Local energies for hard-core bosons on a graph of six sites and nine bonds

The bonds ⟨ij⟩ are 1–2, 1–3, 2–3, 2–4, 3–4, 3–5, 3–6, 4–6, 5–6. N bosons, at most one to a site, have H = Σ [V nᵢnⱼ − t(bᵢ†bⱼ + bⱼ†bᵢ)]. Enclose the lowest eigenvalue E₀ for
  (a) N = 4; t = 1; V = 2
  (b) N = 4; t = 1 on 2–3, 3–6 and 2 elsewhere; V = −4 on 3–4, −1 on 1–2, 1–3, 3–5, 5–6 and 6 elsewhere
  (c) N = 4; t = 2 on 1–3, 2–4, 3–5, 4–6 and 1 elsewhere; V = 8 on 2–3, 3–6, 3 on 2–4, 3–4, 4–6 and 6 elsewhere

Bounds are rounded outwards (lower ones down, upper ones up). Percentages come from the rounded numbers as printed.

(a) No off-diagonal element is positive, so by Perron–Frobenius some ground state is nonnegative and has every symmetry. Up to the site permutation (1 5)(2 6), the amplitudes (with their weights) are ψ₁ on 111100 (2), ψ₂ on 111010 (2), ψ₃ on 111001 (2), ψ₄ on 110110 (2), ψ₅ on 110101 (2), ψ₆ on 110011 (1), ψ₇ on 101110 (1), ψ₈ on 101101 (2), ψ₉ on 011101 (1). The weight w counts the configurations that share an amplitude. H is symmetric for the squared norm Σ wψ², and ⟨H⟩ = Σ wψ(Hψ)/Σ wψ². On the amplitudes, H acts as
  (Hψ)₁ = 10ψ₁ − ψ₃ − ψ₄ − ψ₅
  (Hψ)₂ = 8ψ₂ − ψ₃ − ψ₄ − ψ₆ − ψ₇
  (Hψ)₃ = −ψ₁ − ψ₂ + 8ψ₃ − ψ₅ − ψ₆ − ψ₈
  (Hψ)₄ = −ψ₁ − ψ₂ + 4ψ₄ − ψ₅ − ψ₆ − ψ₇ − ψ₈
  (Hψ)₅ = −ψ₁ − ψ₃ − ψ₄ + 6ψ₅ − ψ₈ − ψ₉
  (Hψ)₆ = −2ψ₂ − 2ψ₃ − 2ψ₄ + 4ψ₆
  (Hψ)₇ = −2ψ₂ − 2ψ₄ + 6ψ₇ − 2ψ₈
  (Hψ)₈ = −ψ₃ − ψ₄ − ψ₅ − ψ₇ + 8ψ₈ − ψ₉
  (Hψ)₉ = −2ψ₅ − 2ψ₈ + 10ψ₉
The row sums are 7, 4, 3, −2, 1, −2, 0, 3, 6, so E₀ ≥ −2 (Gershgorin).

For any positive ψ, the lowest level is a weighted average of the entry-by-entry ratios Hψ/ψ, as the overlap of ψ with that nonnegative ground state shows. So the least ratio is a lower bound (Barta), while ⟨H⟩ is an upper bound. ψ = (1, 3, 2, 5, 2, 6, 4, 2, 1) gives Hψ = (1, 7, 2, 2, 1, 4, 4, 2, 2), with ratios of about 1, 2.33, 1, 0.4, 0.5, 0.67, 1, 1, 2. The least gives E₀ ≥ 2/5 = 0.4, and ⟨H⟩ = (2 + 42 + 8 + 20 + 4 + 24 + 16 + 8 + 2)/(2 + 18 + 8 + 50 + 8 + 36 + 16 + 8 + 1) = 6/7 ≤ 0.8572.

ψ = (4, 7, 6, 16, 7, 18, 11, 6, 3) gives Hψ = (11, 5, 6, 11, 7, 14, 8, 5, 4), with ratios of about 2.75, 0.71, 1, 0.69, 1, 0.78, 0.73, 0.83, 1.33. The least gives E₀ ≥ 11/16 = 0.6875, and ⟨H⟩ = (88 + 70 + 72 + 352 + 98 + 252 + 88 + 60 + 12)/(32 + 98 + 72 + 512 + 98 + 324 + 121 + 72 + 9) = 182/223 ≤ 0.8162.

Hence 0.6875 ≤ E₀ ≤ 0.8162, a gap of 4.0% of the trial energy's depth below the best unsymmetrized configuration (at 4). Numerically (uncertified) E₀ ≈ 0.8023, so the lower bound has 89% of the slack.

(b) Now
  (Hψ)₁ = 6ψ₁ − 2ψ₃ − 2ψ₄ − ψ₅
  (Hψ)₂ = 3ψ₂ − 2ψ₃ − 2ψ₄ − ψ₆ − 2ψ₇
  (Hψ)₃ = −2ψ₁ − 2ψ₂ + 10ψ₃ − 2ψ₅ − 2ψ₆ − 2ψ₈
  (Hψ)₄ = −2ψ₁ − 2ψ₂ + 5ψ₄ − 2ψ₅ − 2ψ₆ − ψ₇ − 2ψ₈
  (Hψ)₅ = −ψ₁ − 2ψ₃ − 2ψ₄ + 11ψ₅ − ψ₈ − 2ψ₉
  (Hψ)₆ = −2ψ₂ − 4ψ₃ − 4ψ₄ − 2ψ₆
  (Hψ)₇ = −4ψ₂ − 2ψ₄ − 6ψ₇ − 4ψ₈
  (Hψ)₈ = −2ψ₃ − 2ψ₄ − ψ₅ − 2ψ₇ + 7ψ₈ − 2ψ₉
  (Hψ)₉ = −4ψ₅ − 4ψ₈ + 20ψ₉
The row sums are 1, −4, 0, −6, 3, −12, −16, −2, 12, so E₀ ≥ −16.

ψ = (1, 2, 1, 2, 1, 3, 6, 2, 1) gives Hψ = (−1, −15, −8, −14, 0, −22, −56, −7, 8), with ratios of about −1, −7.5, −8, −7, 0, −7.33, −9.33, −3.5, 8. The least gives E₀ ≥ −28/3 ≥ −9.3334, and ⟨H⟩ = (−2 − 60 − 16 − 56 − 66 − 336 − 28 + 8)/(2 + 8 + 2 + 8 + 2 + 9 + 36 + 8 + 1) = −139/19 ≤ −7.3157.

ψ = (1, 5, 2, 4, 1, 6, 19, 4, 1) gives Hψ = (−7, −41, −14, −33, −8, −46, −158, −25, 0), with ratios of about −7, −8.2, −7, −8.25, −8, −7.67, −8.32, −6.25, 0. The least gives E₀ ≥ −158/19 ≥ −8.3158, and ⟨H⟩ = (−14 − 410 − 56 − 264 − 16 − 276 − 3002 − 200)/(2 + 50 + 8 + 32 + 2 + 36 + 361 + 32 + 1) = −2119/262 ≤ −8.0877.

Hence −8.3158 ≤ E₀ ≤ −8.0877, a gap of 11% of the trial energy's depth below the best unsymmetrized configuration (at −6). Numerically E₀ ≈ −8.1200, so the lower bound has 86% of the slack.

(c) Now
  (Hψ)₁ = 26ψ₁ − 2ψ₃ − 2ψ₄ − ψ₅
  (Hψ)₂ = 26ψ₂ − ψ₃ − ψ₄ − ψ₆ − 2ψ₇
  (Hψ)₃ = −2ψ₁ − ψ₂ + 28ψ₃ − ψ₅ − 2ψ₆ − 2ψ₈
  (Hψ)₄ = −2ψ₁ − ψ₂ + 9ψ₄ − ψ₅ − 2ψ₆ − ψ₇ − 2ψ₈
  (Hψ)₅ = −ψ₁ − ψ₃ − ψ₄ + 12ψ₅ − ψ₈ − 2ψ₉
  (Hψ)₆ = −2ψ₂ − 4ψ₃ − 4ψ₄ + 12ψ₆
  (Hψ)₇ = −4ψ₂ − 2ψ₄ + 15ψ₇ − 2ψ₈
  (Hψ)₈ = −2ψ₃ − 2ψ₄ − ψ₅ − ψ₇ + 20ψ₈ − ψ₉
  (Hψ)₉ = −4ψ₅ − 2ψ₈ + 25ψ₉
The row sums are 21, 21, 20, 0, 6, 2, 7, 13, 19, so E₀ ≥ 0.

ψ = (1, 1, 1, 6, 2, 5, 3, 2, 1) gives Hψ = (10, 8, 9, 32, 12, 30, 25, 20, 13), with ratios of about 10, 8, 9, 5.33, 6, 6, 8.33, 10, 13. The least gives E₀ ≥ 16/3 ≥ 5.3333, and ⟨H⟩ = (20 + 16 + 18 + 384 + 48 + 150 + 75 + 80 + 13)/(2 + 2 + 2 + 72 + 8 + 25 + 9 + 8 + 1) = 268/43 ≤ 6.2326.

ψ = (2, 2, 2, 15, 5, 12, 5, 4, 2) gives Hψ = (13, 13, 13, 87, 33, 72, 29, 34, 22), with ratios 6.5, 6.5, 6.5, 5.8, 6.6, 6, 5.8, 8.5, 11. The least gives E₀ ≥ 29/5 = 5.8, and ⟨H⟩ = (52 + 52 + 52 + 2610 + 330 + 864 + 145 + 272 + 44)/(8 + 8 + 8 + 450 + 50 + 144 + 25 + 32 + 4) = 4421/729 ≤ 6.0645.

Hence 5.8 ≤ E₀ ≤ 6.0645, a gap of 9.0% of the trial energy's depth below the best unsymmetrized configuration (at 9). Numerically E₀ ≈ 6.0213, so the lower bound has 84% of the slack.